Lower bounds from smaller clusters, for charges (+3, −1, −1, −2) of masses (10, 2, 2, 1) in a plane

Four point charges move in a continuous plane, with H = Σ pᵢ²/2mᵢ + Σᵢ<ⱼ qᵢqⱼ/rᵢⱼ and ħ = 1. Particles 1 to 4 have charges +3, −1, −1, −2 and masses 10, 2, 2, 1. E is the bottom of the spectrum, at zero total momentum, with identical particles symmetric in space. Labels such as 12 name groups of particles. Bound E by splitting H.

Bounds are rounded outwards (lower ones down, upper ones up). Gaps, and percentages of them, come from the printed numbers.

If H is split into pieces, E is at least the sum of their ground energies. An attraction −g/r with kinetic energy νk²/2, where the momentum k is conjugate to the separation, has the ground energy −2g²/ν. An isolated pair has ν = 1/mᵢ + 1/mⱼ:
attracting pairs | g | ν | energy alone
12, 13 | 3 | 0.6 | −30
14 | 6 | 1.1 | −65.45

Drop the repulsions (23, 24, 34) and divide each particle's kinetic energy equally among its attractions. Rounded down, the pairs get ν₁₂ = ν₁₃ = 8/15; ν₁₄ = 31/30, so E ≥ −2[2 × 9/(8/15) + 36/(31/30)] ≥ −137.18. Tuning the shares was found to gain under 1%.

At zero total momentum p₁ can be eliminated, and any combination Σcₙpₙ with cⱼ − cᵢ = 1 (and c₁ = 0) is conjugate to the separation of i and j. A semidefinite program picks
k₁₂ = p₂ + 0.08p₃ + 0.05p₄, ν₁₂ = 0.59
k₁₃ = 0.08p₂ + p₃ + 0.05p₄, ν₁₃ = 0.59
k₁₄ = 0.06p₂ + 0.06p₃ + p₄, ν₁₄ = 1.093
To three decimals, Σνk² is 0.598p₂² + 0.598p₃² + 1.096p₄² + 0.197p₂·p₃ + 0.195p₂·p₄ + 0.195p₃·p₄, and twice the kinetic energy is 0.6p₂² + 0.6p₃² + 1.1p₄² + 0.2p₂·p₃ + 0.2p₂·p₄ + 0.2p₃·p₄. Unrounded, the latter minus the former is positive semidefinite. So E ≥ −2[2 × 9/0.59 + 36/1.093] ≥ −126.90.

A triple can also keep part of a repulsion. Each takes a positive part of the kinetic form, which fixes its three ν (rounded here, with their shares of the isolated values; the rest of each is spent in triples that lack that pair). Its energy is at least inf (hφ)/φ for its Hamiltonian h and any φ > 0 (Barta). Here log φ is a polynomial of 255 terms in compactified distances, and Bernstein expansions verify the infimum. With optimized shares:
123: potential −0.99/r₁₂ − 0.99/r₁₃ + 1/r₂₃, with ν₁₂ = 0.2253 (38%), ν₁₃ = 0.2253 (38%), ν₂₃ = 0.2808 (28%). Its pair 12 alone would have −8.700, and the triple is above −9.739.
124 (and likewise 134): potential −2.01/r₁₂ − 3/r₁₄ + 2/r₂₄, with ν₁₂ = 0.3745 (62%), ν₁₄ = 0.5500 (50%), ν₂₄ = 0.7200 (48%). Its pair 14 alone would have −32.73, and the triple is above −34.480.
So E ≥ −9.739 − 2 × 34.480 ≥ −78.70.

From above, 200 correlated Gaussians give E ≤ −76.46, in ball arithmetic. Relative to that energy:
pieces | E ≥ | gap | seconds
pairs, equal shares | −137.18 | 79% | –
pairs, mixed momenta | −126.90 | 66% | 0.02
triples | −78.70 | 2.9% | 150
Thus −78.70 ≤ E ≤ −76.46, from the row for triples. Triples close 96% of the gap that pairs leave.

The rest is uncertified. The triples' own trial energies add up to −78.02, so up to about 30% of their gap comes from bounding them, and the rest from the splitting. With the repulsions dropped, the best triples would give about −126. In the Gaussian state the repulsion is 5.63 (23) and 29.3 (24, 34), or 69% of the pairs' gap of 50.44. Each triple's mean in that state exceeds its bound. The last column is the loss, relative to |E|, of the best splitting without that triple and its copies.
triple | mean | excess, over all copies | loss without it
123 | −9.122 | 0.617 | 8.4%
124 (×2) | −33.672 | 1.616 | 49%

The relaxations' optimal ⟨1/r⟩, beside the Gaussian state's:
pairs | coupling | pairs' optimum | triples' optimum | Gaussians
12, 13 | −3 | 20.3 | 12 | 12.0
14 | −6 | 22.0 | 19 | 19.3
23 | +1 | dropped | 4.8 | 5.63
24, 34 | +2 | dropped | 6.7 | 7.32